A particle in a polyiamond of eleven triangles

·· ·· ▲A ·· ▲B
▼C ▲D ▼E ▲F ▼G
▲H ▼I ▲J ▼K ··

These equilateral triangles of side 1 are joined along their common edges. Bound the lowest eigenvalue λ₁ of the continuum −∇² with hard walls. Is the uncorrected Crouzeix–Raviart level a lower bound?

Bounds are rounded outwards (lower ones down, upper ones up), and the tabulated levels μ are rounded down. Gaps and percentages come from the printed numbers.

The area is 11√3/4, so Faber–Krahn gives λ₁ ≥ 3.814. Along the three lattice directions, chord lengths ℓ are at most (3, 3, 2) in D, E and F; (3, 2, 2) in I, J and K; (3, 3, 1) in G. Each chord costs at least π²/ℓ², |∇ψ|² is 2/3 of the three squared derivatives' sum, and no triangle, listed or not, has a smaller Σ1/ℓ² than the first, so λ₁ ≥ (2π²/3)(1/9 + 1/9 + 1/4) ≥ 3.107.

Crouzeix–Raviart functions are linear on each triangle and match only at edge midpoints. Their lowest level μ obeys μu = 16u − 4s, where s sums u over the other edges of an edge's two triangles. By Collatz–Wielandt, the largest s/u for any positive u on the 11 inner edges bounds μ from below:

edge | u | s | s/u ≤
AE | 56 | 88 + 82 = 170 | 3.036
BG | 17 | 51 | 3.000
CD | 54 | 88 + 77 = 165 | 3.056
DE | 88 | 56 + 54 + 77 + 82 = 269 | 3.057
DI | 77 | 54 + 88 + 42 + 51 = 235 | 3.052
EF | 82 | 56 + 88 + 51 + 55 = 250 | 3.049
FG | 51 | 17 + 82 + 55 = 154 | 3.020
FK | 55 | 82 + 51 + 35 = 168 | 3.055
HI | 42 | 77 + 51 = 128 | 3.048
IJ | 51 | 77 + 42 + 35 = 154 | 3.020
JK | 35 | 55 + 51 = 106 | 3.029

So μ ≥ 16 − 4×269/88 = 83/22, from DE. Liu's bound 1/λ₁ ≤ 1/μ + (0.1893h)² allows for what such functions miss on triangles of side h. With h = 1 it gives λ₁ ≥ 3.323. From above, take a continuous piecewise linear ψ with these values on the lattice with h = 1/2, where dots lie on the wall:

             ·       ·
           ·   ·   ·   ·
 ·   ·   ·   7   ·   2   ·
   ·   7  15  15   7   ·
     ·  14  19  12   ·
   ·   6  12  10   ·
 ·   ·   ·   ·   ·

With Σψ² = 1582 and Σψψ′ = 3277 over neighbouring pairs, λ₁ ≤ 32(4746 − 3277)/(4746 + 3277) ≤ 5.860. On finer meshes, the same two methods give:

h | edges | μ | lower | upper | gap/upper | time
1/2 | 55 | 4.647 | 4.461 | 5.852 | 24% | 7 ms
1/4 | 242 | 4.927 | 4.873 | 5.310 | 8.2% | 20 ms
1/8 | 1012 | 5.0250997 | 5.011 | 5.157 | 2.8% | 30 ms
1/16 | 4136 | 5.0603 | 5.0567 | 5.1078 | 1.0% | 0.2 s (also bounding λ₂ to λ₅)

Given λ₂ ≥ 11.2 from the last mesh, Lehmann–Goerisch with 1205 quartic functions narrows this to 5.08185 ≤ λ₁ ≤ 5.08203.

At h = 1, μ ≈ 3.817. With λ₁ ≈ 5.0819, and from h = 1 to 1/16, μ/λ₁ − 1 is −25%, −8.6%, −3.0%, −1.1% and −0.43%. So μ isn't seen to exceed λ₁ on these meshes, though only Liu's term guarantees a bound. That term accounts for 30% of the slack at h = 1/2 and 14% at 1/16.